A spin glass with local fields on the triangular lattice, repeating every 12 sites

The infinite triangular lattice consists of the integer points (x, y), with metric R² = x² + xy + y². Spins σ = ±1 have H = −Σ J σσ′ − Σ η σ, with bonds on the pairs at R² = 1. The couplings have periods (4,0) and (0,3). Counting x from 0 along each row, the rows y = 0 to 2 of a cell are abcd, efgh, ijkl. Two letters name a bond, which may cross into the next cell. Unless listed, J = 1 and η = 0.

Sample 1: J = −1 on hl; η = −1 on l; η = −2 on e; η = 2 on h.
Sample 2: J = −1 on bc, cd, cg, dh, di, ef, gk, hl; η = −1 on j, k; η = −2 on d; η = 2 on h.
Sample 3: J = −1 on bf, bk, dl, gk, jk; η = −1 on e; η = −2 on b, g; η = 2 on h.
Sample 4: J = −1 on ab, ae, dl, eh, hk; η = −1 on h; η = 1 on e, f; η = −2 on b; η = 2 on j, k, l.

Bound each sample's ground-state energy per cell, E₀, over all configurations of the infinite lattice.

Per cell, E = −S + 2W, where S is the sum of the strengths |J| and |η|, and W is that sum over the broken (positive) terms. A loop with a negative product of J, or a path [a…b] with a negative product of J and its two end fields, must break one of these terms. If such loops and paths are weighted so that those through each term add to at most its strength, their total weight is at most W. Those tried here repeat no letter, paths have at most 6 terms, and loops must close in the infinite lattice.

Sample 1 has S = 41. Its shortest candidates have 3 terms ([eh], ehl, hkl), and the best weights give W ≥ 2. Breaking eh, hl in every cell would pay for these, but gives [eah] no break. Allowing up to 4 terms (12 candidates) gives 3.
The certificate puts weight 1 on hkl, [eh], [hdl]. So E₀ ≥ −41 + 2·3 = −35.
Setting σ = −1 on the whole cell breaks hl, h (a single letter is a field), so W = 3 and E₀ = −35. The shortest loops and paths proved 67% of W.

Sample 2 has S = 42. Its shortest candidates have 3 terms ([hk], adh, adi, bcf, bck, bef, cdl, cfg, dgh, dil, efi, ehl, ghk, gjk, hkl), and the best weights give W ≥ 9. Breaking ad, bc, cg, dl, ef, gh, gj, hl, k in every cell would pay for these, but gives cdgf no break. Allowing up to 4 terms (43 candidates) gives 10.
The certificate puts weight 1 on adi, bef, bck, cfg, cdl, dgh, ehl, gjk, [hk], [haj]. So E₀ ≥ −42 + 2·10 = −22.
Setting σ = −1 on the whole cell breaks bc, cd, cg, dh, di, ef, gk, hl, h, so W = 10 and E₀ = −22. The shortest loops and paths proved 90% of W. A ground state can break terms with spare strength only at zero density, and here these are ab, ae, bj, ei, fi, fj, ij, il, kl, d.

Sample 3 has S = 43. Its shortest candidates have 3 terms ([eh], [gh], bcf, bck, bef, cdl, dil, ghk), and the best weights give W ≥ 5. Breaking bc, be, dl, eh, gh in every cell would pay for these, but gives abfe no break. Allowing up to 4, 5 terms (27, 93 candidates) gives 13/2, 7.
The certificate puts weight 1 on bef, bck, dil, [eh], ghlk, [bah], dgjkh. So E₀ ≥ −43 + 2·7 = −29.
Setting σ = +1 only on k breaks bf, ck, dl, hk, kl, h, so W = 7 and E₀ = −29. The shortest loops and paths proved 71% of W. Strength is spare on ad, ae, ai, aj, bj, cd, cf, cg, cl, ei, el, fg, fi, fj, ij, b, g.

Sample 4 has S = 47. Its shortest candidates have 3 terms ([be], [bf], [bj], [bk], [hl], abj, cdl, dil, ehl, ghk, hkl), and the best weights give W ≥ 6. Breaking ab, dl, gh, hl, b in every cell would pay for these, but gives aebj no break. Allowing up to 4 terms (47 candidates) gives 8.
The certificate puts weight 1 on dil, ehl, [bf], [bk], abji, dgkh, [eaj], [hgj]. So E₀ ≥ −47 + 2·8 = −31.
Setting σ = +1 on the whole cell breaks ab, ae, dl, eh, hk, b, h, so W = 8 and E₀ = −31. The shortest loops and paths proved 75% of W. Strength is spare on ad, ah, bc, be, cd, cf, cg, ck, cl, ef, ei, fg, fi, fj, jk, kl, k, l.

All this took 0.3 s, with the cell's loops and paths already listed.